The hyperfine ground state of a manganese ion with 35 nuclei

A spin 5/2, S₁, has H = Σ A S₁·I (model values, MHz) with 1 × ⁵⁵Mn (I = 5/2, A = 60), 6 × ¹H (I = 1/2, A = 15), 6 × ¹⁹F (I = 1/2, A = 10), 12 × ¹⁹F (I = 1/2, A = 5), 4 × ³⁵Cl (I = 3/2, A = 4), 2 × ¹⁴N (I = 1, A = 2), 2 × ¹⁴N (I = 1, A = 1) and 2 × ¹⁹F (I = 1/2, A = −30). Bound the lowest energy E₀.

Bounds are rounded outwards (lower ones down, upper ones up), term by term in the sums for δ. Errors come from the printed bounds.

E₀ is at least the sum of the minima of H's parts, and for spins a ≤ b a dot product lies between −a(b+1) and ab. Nucleus by nucleus, E₀ ≥ −60×(5/2)×(5/2 + 1) − 6×15×(1/2)×(5/2 + 1) − 6×10×(1/2)×(5/2 + 1) − 12×5×(1/2)×(5/2 + 1) − 4×4×(3/2)×(5/2 + 1) − 2×2×1×(5/2 + 1) − 2×1×1×(5/2 + 1) − 2×30×(5/2)×(1/2) = −1072.5.

Call the groups' total spins S₂ to S₉. A star of bonds has no sign problem, so by Perron–Frobenius the ground state has each at its largest size, K = 5/2 for S₂, 6×1/2 = 3 for S₃, 6×1/2 = 3 for S₄, 12×1/2 = 6 for S₅, 4×3/2 = 6 for S₆, 2×1 = 2 for S₇, 2×1 = 2 for S₈ and 2×1/2 = 1 for S₉. Lieb–Mattis gives its total spin, S = |5/2 + 3 + 3 + 6 + 6 + 2 + 2 − 1 − 5/2| = 21. The collinear state gives E₀ ≤ −(5/2)×(60×5/2 + 15×3 + 10×3 + 5×6 + 4×6 + 2×2 + 1×2 + 30×1) = −787.5, and group by group E₀ ≥ −60×(5/2)×(5/2 + 1) − 15×(5/2)×(3 + 1) − 10×(5/2)×(3 + 1) − 5×(5/2)×(6 + 1) − 4×(5/2)×(6 + 1) − 2×2×(5/2 + 1) − 1×2×(5/2 + 1) − 30×(5/2)×1 = −1028.5.

Slice the couplings into nested layers, each with one coupling to a sum of spins S(…):
  45 S₁·S₂ ≥ −45×(5/2)×(5/2 + 1) = −393.75
  5 S₁·S(2,3) ≥ −5×(5/2)×(11/2 + 1) = −81.25
  5 S₁·S(2,3,4) ≥ −5×(5/2)×(17/2 + 1) = −118.75
  S₁·S(2,3,4,5) ≥ −1×(5/2)×(29/2 + 1) = −38.75
  2 S₁·S(2…6) ≥ −2×(5/2)×(41/2 + 1) = −107.5
  S₁·S(2…7) ≥ −1×(5/2)×(45/2 + 1) = −58.75
  S₁·S(2…8) ≥ −1×(5/2)×(49/2 + 1) = −63.75
  −30 S₁·S₉ ≥ −30×(5/2)×1 = −75
So E₀ ≥ −937.5.

The negative couplings give at least −75, and the positive ones can be treated better. Split S₁ into 5 spins 1/2, and minimize each alone. For spin 1/2 and A > 0 the ground state has every group up and the central spin down, mixed with single flip-flops. Its energy is −ΣAK/2 − δ, where the secular equation reads δ = Σ A²K/(2ΣAK + 2δ − A). Here 2ΣAK = 570 and A²K = 60²×5/2 = 9000, 15²×3 = 675, 10²×3 = 300, 5²×6 = 150, 4²×6 = 96, 2²×2 = 8, 1²×2 = 2. The right side falls with δ, so upper and lower bounds alternate, starting from half the largest A:
  δ ≤ 30 gives δ ≥ 9000/570 + 675/615 + 300/620 + 150/625 + 96/626 + 8/628 + 2/629 ≥ 15.78 + 1.09 + 0.48 + 0.24 + 0.15 + 0.01 + 0.003 = 17.753
  δ ≥ 17.753 gives δ ≤ 9000/545.506 + 675/590.506 + 300/595.506 + 150/600.506 + 96/601.506 + 8/603.506 + 2/604.506 ≤ 16.5 + 1.15 + 0.51 + 0.25 + 0.16 + 0.02 + 0.004 = 18.594
  δ ≤ 18.594 gives δ ≥ 9000/547.188 + 675/592.188 + 300/597.188 + 150/602.188 + 96/603.188 + 8/605.188 + 2/606.188 ≥ 16.447 + 1.139 + 0.502 + 0.249 + 0.159 + 0.013 + 0.003 = 18.512
  δ ≥ 18.512 gives δ ≤ 9000/547.024 + 675/592.024 + 300/597.024 + 150/602.024 + 96/603.024 + 8/605.024 + 2/606.024 ≤ 16.453 + 1.141 + 0.503 + 0.25 + 0.16 + 0.014 + 0.004 = 18.525
So E₀ ≥ −75 − 5×(570/4 + 18.525) = −880.125.

From above, couple spins of sizes a and b to c (a ⊗ b → c), step by step. In a coupled state Sᵢ acts as gᵢS(X) (projection theorem), with g = 1 at first. Joining X to Y adds the energy G times the product S(X)·S(Y), where G = Σ A gᵢgⱼ over the bonds between them:
  Align S(1,9) to 7/2: g = 2/7 for spin 1 and 5/7 for spin 5/2, inner bonds −30×2.5 = −75.
  Align S(2,3,4) to 17/2: g = 5/17 for spin 5/2 and 6/17 for spin 3.
  Align S(5,6,7,8) to 16: g = 1/8 for spin 2 and 3/8 for spin 6.
  S(1,9) with S(2,3,4), 7/2 ⊗ 17/2 → 5: product (30 − 15.75 − 80.75)/2 = −33.25, G = 60×(5/17)×(5/7) + 15×(6/17)×(5/7) + 10×(6/17)×(5/7) = 2250/119, energy −21375/34; g scales by (15.75 − 33.25)/30 = −7/12 and 19/12.
  S(1,2,3,4,9) with S(5,6,7,8), 5 ⊗ 16 → 21: product (462 − 30 − 272)/2 = 80, G = 5×(−5/12)×(3/8) + 4×(−5/12)×(3/8) + 2×(−5/12)×(1/8) + 1×(−5/12)×(1/8) = −1.5625, energy −125.
So E₀ ≤ −75 − 21375/34 − 125 = −28175/34, with S = 21.

Diagonalizing 5830 states certifies −864.30 ≤ E₀ ≤ −864.29 MHz. Measured from the upper end, and relative to the 76.79 that it gains below the collinear state, the errors are 271% for nuclei, 214% for groups, 95.3% for layers, 21% for δ and 46% for the coupled state. At total Sᶻ = 21, ⟨Sᶻ⟩ ≈ −2.208 for S₁, 2.250 for S₂, 2.948 for S₃, 2.972 for S₄, 5.983 for S₅, 5.988 for S₆, 1.999 for S₇, 2.000 for S₈ and −0.932 for S₉.